A lower bound worked in full for HMgBH with B–H1 at 2.1 Å, (3e, 4o)

The model geometry is linear, with these bond lengths in Å: Mg–B 2.21; B–H1 1.21; Mg–H2 1.70. From there B–H1 is set to 2.1 Å, the pieces moving rigidly. H is the Coulomb Hamiltonian of 3 electrons in the 4 natural orbitals of a ²B₁ CASSCF/cc-pVDZ solution, with 8 inner orbitals (6 a₁, 1 b₁, 1 b₂) kept full.

Orbitals (C2v labels; main atomic weights; outer means beyond the valence shells):
1 (a₁): σ(B–H1); H1 1s 53%, B 2p 37%
2 (b₁): B 2pπ
3 (a₁): σ*(B–H1); H1 1s 47%, B 2p 38%
4 (b₂): outer π

With E_pq = Σ_σ a†_pσ a_qσ, and leaving out the constant energy of the nuclei and inner orbitals, H = Σ h_pq E_pq + ½ Σ (pq|rs)(E_pq E_rs − δ_qr E_ps). The integrals below, rounded to whole millihartrees (mEh), define this finite model, whose lower bounds say nothing about the continuum. Those not related to them by permutation symmetry are zero.
h₁₁ = −1079, h₂₂ = −841, h₃₃ = −879, h₄₄ = −262, h₁₃ = −19
(11|11) = 442, (22|22) = 392, (33|33) = 457, (44|44) = 428, (11|22) = 284, (11|33) = 437, (11|44) = 417, (22|33) = 309, (22|44) = 283, (33|44) = 413
(12|12) = 14, (13|13) = 149, (14|14) = 65, (23|23) = 18, (24|24) = 7, (34|34) = 44
(11|13) = −50, (12|23) = 15, (13|22) = 83, (13|33) = −37, (13|44) = −42, (14|34) = −10

Enclose its lowest doublet energy E by a trial state and a certificate short enough to check.

Energy bounds are rounded outwards (lower ones down, upper ones up), and floors on eigenvalues and the certificate's constant are rounded down. Gaps come from the printed energies.

The determinant Φ with occupations |2100⟩ has E₀ = 2h₁₁ + h₂₂ + (11|11) + 2(11|22) − (12|12) = −2003. These orthogonal functions have its spin:
E₃₁²Φ/2, with coupling to Φ (13|13) = 149, lies −2h₁₁ + 2h₃₃ − (11|11) + (33|33) − 2(11|22) + 2(22|33) + (12|12) − (23|23) = 461 above it
E₃₂E₂₁Φ, with squared norm 2 and coupling to Φ h₁₃ + (11|13) + (12|23) + (13|22) = 29
E₄₁²Φ/2, with coupling to Φ (14|14) = 65
On Φ and these, H − E₀ has the lower triangle [0; 149, 461; 29, −3, 341; 65, 44, −10, 1625]. The coefficients 1, −0.29, −0.07, −0.03 give E ≤ −2003 − 51.8747/1.0948 ≤ −2050.38. Full CI, which is numerically exact, gives E ≤ −2051.927, so the correlation energy E₀ − E is 48.927 mEh.

On 3 electrons, H is a sum over pairs of K = (h + h′)/2 + v, where h and h′ act on the pair's two electrons and v is their repulsion. A doublet has on average 1.5 singlet and 1.5 triplet pairs. Each costs at least K's lowest eigenvalue for its spin (the D condition). The normalized pair 11 has 2×(−1079)/2 + 442 = −637.0, and 12 has (−1079 − 841)/2 + 284 ± 14. Here are K's blocks, as rounded lower triangles, each with a floor on its eigenvalues that was proved by exact elimination.
Singlet 11, 13, 22, 33, 44: [−637.0; −84.1, −393.0; 14.0, 21.2, −449.0; 149.0, −65.8, 18.0, −422.0; 65.0, −14.1, 7.0, 44.0, 166.0] ≥ −721.9
Singlet 12, 23: [−662.0; 88.5, −533.0] ≥ −707.1
Singlet 14, 34: [−188.5; −61.5, −113.5] ≥ −223.1
Singlet 24: −261.5
Triplet 12, 23: [−690.0; −58.5, −569.0] ≥ −713.7
Triplet 13: −691.0
Triplet 14, 34: [−318.5; −41.5, −201.5] ≥ −331.8
Triplet 24: −275.5
So E ≥ −1.5×721.9 − 1.5×713.7 = −2153.4, a gap of 207% of the correlation energy.

Holes give the Q condition. The full shell has the Fock elements F₁₁ = −1079 + 442 + 2×284 − 14 + 2×437 − 149 + 2×417 − 65 = 1411, F₂₂ = −841 + 392 + 2×284 − 14 + 2×309 − 18 + 2×283 − 7 = 1264, F₃₃ = −879 + 457 + 2×437 − 149 + 2×309 − 18 + 2×413 − 44 = 1685, F₄₄ = −262 + 428 + 2×417 − 65 + 2×283 − 7 + 2×413 − 44 = 2276 and F₁₃ = −29, and the energy tr(h + F) = 3575. Its 5 holes have −F for h and the same repulsion, and form 4 singlet and 6 triplet pairs.
Singlet 11, 13, 22, 33, 44: [−263.5; −60.5, −188.0; 14.0, 21.2, −240.0; 149.0, −42.1, 18.0, −385.5; 65.0, −14.1, 7.0, 44.0, −710.0] ≥ −721.2
Singlet 12, 23: [−370.8; 105.3, −410.3] ≥ −497.7
Singlet 14, 34: [−439.8; −44.8, −533.3] ≥ −551.4
Singlet 24: −595.0
Triplet 12, 23: [−398.8; −75.3, −446.3] ≥ −501.6
Triplet 13: −486.0
Triplet 14, 34: [−569.8; −24.8, −621.3] ≥ −631.4
Triplet 24: −609.0
So E ≥ 3575 − 4×721.2 − 6×631.4 = −3098.2, a gap of 2138%.

Subtracting squares first does better. Let γ_pq = ⟨E_pq⟩ and Γ_pq,rs = Σ_στ ⟨a†_pσ a†_qτ a_sτ a_rσ⟩ = Γ_qp,sr = Γ_rs,pq in a real state, so that ⟨H⟩ = Σ h_pq γ_pq + ½ Σ (pr|qs) Γ_pq,rs. ‖B‖² is ⟨B†B⟩ summed over any spin components, P†_pq = a†_p↑a†_q↓ + a†_q↑a†_p↓ (one term if p = q), and σ_pq = a†_p σ a_q with Pauli's matrices.
s₁ = ‖P†₁₁ − 0.9P†₁₃ + 0.31P†₃₃‖² = 2.7161 − 1.81γ₁₁ − 0.9061γ₃₃ + 2.358γ₁₃ + 0.5Γ₁₁,₁₁ + 0.81Γ₁₃,₁₃ + 0.81Γ₁₃,₃₁ + 0.04805Γ₃₃,₃₃ − 1.8Γ₁₁,₁₃ + 0.31Γ₁₁,₃₃ − 0.558Γ₁₃,₃₃
s₂ = ‖σ₁₃ − 0.28σ₃₁ − 0.17σ₂₂‖² = 0.2352γ₁₁ + 0.0867γ₂₂ + 3γ₃₃ − 2.1568Γ₁₃,₁₃ − 1.0784Γ₁₃,₃₁ − 0.0867Γ₂₂,₂₂ + 1.68Γ₁₁,₃₃ + 0.4896Γ₁₂,₂₃ + 0.2448Γ₁₂,₃₂
s₃ = ‖σ₄₄‖² = 3γ₄₄ − 3Γ₄₄,₄₄

In ⟨H⟩ − 110.2s₁ − 50.2s₂ − 174.4s₃, these coefficients change:
constant: −2.7161×110.2 ≥ −299.32
γ₁₁: −1079 + 1.81×110.2 − 0.2352×50.2 ≈ −891.35
γ₂₂: −841 − 0.0867×50.2 ≈ −845.35
γ₃₃: −879 + 0.9061×110.2 − 3×50.2 ≈ −929.75
γ₄₄: −262 − 3×174.4 = −785.2
γ₁₃: −38 − 2.358×110.2 ≈ −297.85
Γ₁₁,₁₁: 221 − 0.5×110.2 = 165.9
Γ₁₃,₁₃: 437 − 0.81×110.2 + 2.1568×50.2 ≈ 456.01
Γ₁₃,₃₁: 149 − 0.81×110.2 + 1.0784×50.2 ≈ 113.87
Γ₂₂,₂₂: 196 + 0.0867×50.2 ≈ 200.35
Γ₃₃,₃₃: 228.5 − 0.04805×110.2 ≈ 223.2
Γ₄₄,₄₄: 214 + 3×174.4 = 737.2
Γ₁₁,₁₃: −100 + 1.8×110.2 = 98.36
Γ₁₁,₃₃: 149 − 0.31×110.2 − 1.68×50.2 ≈ 30.5
Γ₁₂,₂₃: 30 − 0.4896×50.2 ≈ 5.42
Γ₁₂,₃₂: 166 − 0.2448×50.2 ≈ 153.71
Γ₁₃,₃₃: −74 + 0.558×110.2 ≈ −12.51
Sharing each, unrounded, among its equal moments gives new integrals, and a new K.
Singlet 11, 13, 22, 33, 44: [−559.55; −35.76, −340.66; 14.00, 21.21, −444.65; 30.50, −114.15, 18.00, −483.34; 65.00, −14.14, 7.00, 44.00, 689.20] ≥ −572.53
Singlet 12, 23: [−570.35; 5.10, −560.55] ≥ −572.53
Singlet 14, 34: [−356.27; −126.46, −400.47] ≥ −506.76
Singlet 24: at least −525.28
Triplet 12, 23: [−598.35; 0.32, −596.55] ≥ −598.41
Triplet 13: at least −568.42
Triplet 14, 34: [−486.27; −106.46, −488.47] ≥ −593.85
Triplet 24: at least −539.28
So E ≥ −299.32 − 1.5×572.53 − 1.5×598.41 = −2055.73, a gap of 7.8%, and with the short trial state −2055.73 ≤ E ≤ −2050.38.

What each square buys, with the weights optimized afresh each time:
square | E ≥ with those up to it | E ≥ with all but it
s₁ | −2086.9 | −2149.3
s₂ | −2057.5 | −2085.4
s₃ | −2055.7 | −2057.5

A semidefinite program over all squares of aa, a†a† and a†a (DQG) certifies −2053.747 (a gap of 3.7%, in 0.04 s). Adding T1 and T2′, the sums of two squares of cubic operators whose three-electron terms cancel, gives −2051.928 (exact but for rounding).